A donor at the centre of a square quantum well in a magnetic field

An electron between hard walls at z = 0 and 0.25 has H = ½(p + A)² − 1/r, with r measured from z = 0.125 on the axis, and A = 0.25(−y, x), in effective atomic units. In the continuum, enclose E, the lowest level with L_z = 0 that is even about the midplane, measured from 8π² + 0.25.

Bounds are rounded outwards (lower ones down, upper ones up), with the costs Δ rounded down, and θ and the lowest K up. Percentages come from the printed bounds, and the one after “at most” is rounded up.

With ρ the distance in the plane, 1/r ≤ 1/ρ, and dropping the diamagnetic term gives the two-dimensional level n = 1/2, E ≥ −2 − 0.25, the last term being B(L_z − 1)/2.

Subband n is sin(nπz/0.25). The next six subbands of even parity, 3, 5, 7, 9, 11 and 13, cost 8, 24, 48, 80, 120 and 168 times 8π² more than the lowest, or at least Δ = 631, 1894, 3789, 6316, 9474 and 13264. Hydrogen's ground state and the diamagnetic inequality give ⟨1/r⟩ ≤ √(2⟨K⟩) for the whole kinetic energy K. The ratio of that bound to K's excess over the threshold falls as K grows. So in the higher subbands it is greatest at their lowest K, about 711, where it's √1422/631 ≤ θ = 0.06. So 0.94Δ is left after the attraction. Let V(ρ) be the elements of 1/r from the lowest subband, with V₁ the diagonal one. Keeping that subband alone, the planar well of depth V₁ bounds E from above. Completing a square with each higher subband's remaining cost gives the deeper well W = V₁ + ΣV²/(0.94Δ), which bounds it from below. The table shows three of the V. Its W sums five, unrounded, and charges the rest of the variance to the sixth Δ.
ρ | 1/ρ | V₁ | V to 3 | V to 5 | V to 7 | variance of 1/r | W | 0.96/ρ + 0.1 + 0.03125ρ²
0.01 | 100 | 38.6 | −20 | 12 | −8.2 | 680 | 39.4 | 96.1
0.02 | 50.0 | 28.2 | −11 | 4.9 | −2.6 | 160 | 28.4 | 48.1
0.03 | 33.3 | 22.5 | −6.9 | 2.3 | −0.97 | 54 | 22.6 | 32.1
0.05 | 20.0 | 16.0 | −3.2 | 0.53 | −0.17 | 11 | 16.1 | 19.3
0.09 | 11.1 | 10.1 | −0.99 | −0.0039 | −0.025 | 0.99 | 10.1 | 10.8
0.2 | 5.00 | 4.88 | −0.13 | −0.017 | −0.0060 | 0.017 | 4.88 | 4.90
0.3 | 3.33 | 3.30 | −0.041 | −0.0067 | −0.0023 | 0.0018 | 3.30 | 3.30
0.5 | 2.00 | 1.99 | −0.0093 | −0.0016 | −5.7e-4 | 8.9e-5 | 1.99 | 2.03
0.8 | 1.25 | 1.25 | −0.0023 | −4.2e-4 | −1.5e-4 | 5.5e-6 | 1.25 | 1.32
1 | 1.00 | 0.999 | −0.0012 | −2.2e-4 | −7.5e-5 | 1.4e-6 | 0.999 | 1.09
The last column is proved to exceed W, so E ≥ −0.25 − 0.1 − 0.96²/(2·0.5²) ≥ −2.20. The mean squared separation along z is 0.0625·(1/12 − 0.5/π²) ≈ 0.00204, so far out V₁ ≈ 1/ρ − 0.00102/ρ³.

Fine staircases put V₁'s level between −1.86865 and −1.86518, so E ≤ −1.86518. All the V² add up to the variance of 1/r in the lowest subband, so W's sum can stop after a few terms, with the remainder charged to the next Δ:
terms | next Δ | lower | gap/binding | seconds
0 | 631 | −1.87226 | 0.38% | 0.4
1 | 1894 | −1.87115 | 0.32% | 0.4
2 | 3789 | −1.87096 | 0.31% | 0.5
3 | 6316 | −1.87090 | 0.31% | 0.5
5 | 13264 | −1.87087 | 0.31% | 0.5
So one subband misses at most 0.31% of the binding energy, which is taken at the upper bound. The staircases' own error is 61% of the last gap.

The one-subband state has ⟨ρ⟩ ≈ 0.574 and ⟨V₁⟩ ≈ 3.03, and ⟨V²⟩/Δ is 1.1/631 ≈ 0.0017 for 3, 0.32/1894 ≈ 1.7e-4 for 5, 0.16/3789 ≈ 4.2e-5 for 7, 0.096/6316 ≈ 1.5e-5 for 9 and 0.064/9474 ≈ 6.8e-6 for 11 (uncertified).

Moving the donor (at the centre only odd n couple):
its z | θ | lower | upper | gap/binding
0.125 | 0.06 | −1.87087 | −1.86518 | 0.31%
0.09375 | 0.11 | −1.82307 | −1.81540 | 0.42%
0.0625 | 0.11 | −1.70271 | −1.69482 | 0.47%
0.03125 | 0.11 | −1.56311 | −1.55825 | 0.31%
0 | 0.11 | −1.44304 | −1.44017 | 0.20%
−0.0625 | 0.11 | −1.26807 | −1.26634 | 0.14%